Bottom of the lowest band, from local energies, in a face-centred cubic lattice with space group F4₁32

A particle in the infinite continuum has H = −∇² + V, where

V = C₁ + 0.2 C₂
C₁ = cos x cos y cos z + sin x sin y sin z
C₂ = cos 4x cos 2y − cos 4x cos 2z + cyclic

Lengths are in units of a/2π and energies of (2πħ/a)²/2m, for a cube of side a. Reciprocal vectors G = (h, j, l) have integer entries that are all even or all odd, and |G|² = h² + j² + l². Bound the least energy E₀, which is measured from V's mean. “+ cyclic” adds the two images, under x → y → z → x, of all the terms before it in its sum.

Bounds and percentage ranges are rounded outwards (lower limits down, upper ones up). Percentages come from the printed numbers.

Term by term V ≥ −(1×2 + 0.2×6) = −3.2, and subdividing the cell proves V ≥ v = −1.01. To improve on E₀ ≥ −1.01, write H = (∇ + ∇S)†·(∇ + ∇S) + ε, with S real and periodic. Here ε = V + ∇²S − |∇S|² is the local energy of exp(−S). The first term is nonnegative and annihilates exp(−S), so min ε ≤ E₀ ≤ max ε (Barta).

Build S from C₁ and C₂. Each symmetrized wave C below has −∇²C = tC, so its coefficient in ∇Cᵢ·∇Cⱼ is that in CᵢCⱼ times (tᵢ + tⱼ − t)/2.

wave | t | size at most
C₁ | 3 | 2
C₂ | 20 | 6
C₃ = cos(2x + 2y) + cos(2x − 2y) + cyclic | 8 | 6
C₄ = sin 2x sin 2y sin 2z | 12 | 1
C₅ = cos 4x + cos 4y + cos 4z | 16 | 3
C₆ = cos 4x cos 2y cos 2z + cyclic | 24 | 3
C₇ = cos(4x + 4y) + cos(4x − 4y) + cyclic | 32 | 6
C₈ = cos 5x cos 3y cos z − sin 5x sin y sin 3z + cyclic | 35 | 6
C₉ = sin 5x sin 3y sin z − cos 5x cos y cos 3z + cyclic | 35 | 6
C₁₀ = cos 6x cos 2y + cos 6x cos 2z + cyclic | 40 | 6
C₁₁ = cos 4x cos 4y cos 4z | 48 | 1
C₁₂ = cos 6x cos 4y cos 2z + cos 6x cos 2y cos 4z + cyclic | 56 | 6
C₁₃ = cos 8x + cos 8y + cos 8z | 64 | 3
C₁₄ = cos 8x cos 2y cos 2z + cyclic | 72 | 3
C₁₅ = cos(6x + 6y) + cos(6x − 6y) + cyclic | 72 | 6
C₁₆ = cos 8x cos 4y + cos 8x cos 4z + cyclic | 80 | 6

C₁² = 1/4 + (1/8) C₃ + (1/4) C₄, so |∇C₁|² = 3/4 − (1/8) C₃ − (3/4) C₄
C₁C₂ = (1/4) C₈ + (1/4) C₉, so ∇C₁·∇C₂ = −(3/2) C₈ − (3/2) C₉
C₂² = 3/2 − (3/4) C₃ + (1/2) C₅ + 2 C₆ − (1/2) C₇ − (1/2) C₁₀ − 3 C₁₁ + C₁₂ + (1/2) C₁₃ − C₁₄ − (1/4) C₁₅ + (1/4) C₁₆, so |∇C₂|² = 30 − 12 C₃ + 6 C₅ + 16 C₆ − 2 C₇ + 12 C₁₁ − 8 C₁₂ − 6 C₁₃ + 16 C₁₄ + 4 C₁₅ − 5 C₁₆

For S = s₁C₁ + s₂C₂, ε has mean −0.75 s₁² − 30 s₂², and its terms include C₁ times 1 − 3 s₁ and C₂ times 0.2 − 20 s₂.

The coefficients 1/3 and 0.01 would make ∇²S cancel V. Tuned for a term-by-term estimate, S = 0.33 C₁ + 0.01 C₂ gives
ε = −0.084675 + 0.01 C₁ + 0.0148125 C₃ + 0.081675 C₄ − 0.0006 C₅ − 0.0016 C₆ + 0.0002 C₇ + 0.0099 C₈ + 0.0099 C₉ − 0.0012 C₁₁ + 0.0008 C₁₂ + 0.0006 C₁₃ − 0.0016 C₁₄ − 0.0004 C₁₅ + 0.0005 C₁₆.
The waves add up to at most 0.33515 in size, so E₀ ≥ −0.4199.

Tuned for the true minimum, S = 0.3 C₁ + 0.01 C₂ gives
ε = −0.0705 + 0.1 C₁ + 0.01245 C₃ + 0.0675 C₄ − 0.0006 C₅ − 0.0016 C₆ + 0.0002 C₇ + 0.009 C₈ + 0.009 C₉ − 0.0012 C₁₁ + 0.0008 C₁₂ + 0.0006 C₁₃ − 0.0016 C₁₄ − 0.0004 C₁₅ + 0.0005 C₁₆.
Subdivision proves −0.1518 ≤ ε ≤ 0.101 everywhere.

Since min ε is concave in S, it can be maximized numerically, and then proved by subdivision. The listed waves join S in order of their terms' sizes in the last ε above. The shortfall is measured from the upper end of −0.08469 ≤ E₀ ≤ −0.08468, which Ritz's method and a Schur complement give in 542 fully symmetric functions (the ground state is positive, so it has that symmetry).

waves in S | rounded coefficients of C₁, C₂ | E₀ ≥ | relative shortfall | time
C₁ and C₂ | 0.30, 0.010 | −0.1513 | 79% | 1.0 s
+ C₃, C₄ | 0.32, 0.010 | −0.1108 | 31% | 0.6 s
+ C₆, C₈, C₉ | 0.33, 0.010 | −0.0928 | 9.6% | 0.8 s
+ C₅, C₁₂, C₁₄, C₁₅, C₁₆ | 0.33, 0.010 | −0.0896 | 5.8% | 1.1 s
+ C₇, C₁₀, C₁₁, C₁₃ | 0.33, 0.010 | −0.0888 | 4.9% | 1.1 s

Add one wave to C₁ and C₂ and optimize again, for six of the 14 others. C₄ with a rounded coefficient of 0.0024 gives E₀ ≥ −0.1261 (removing 38% of the shortfall), C₆ with 0.00076 gives −0.1490 (3.5%), C₈ with 0.00049 gives −0.1403 (17%), C₉ with −0.00035 gives −0.1437 (11%) and C₁₂ with −0.00015 gives −0.1446 (10%). C₃ removes little or nothing.

Second-order perturbation theory gives −1²×(1/4)/3 − 0.2²×(3/2)/20 ≈ −0.086333, which is provably too low, by 1.9% to 2.0% of |E₀|.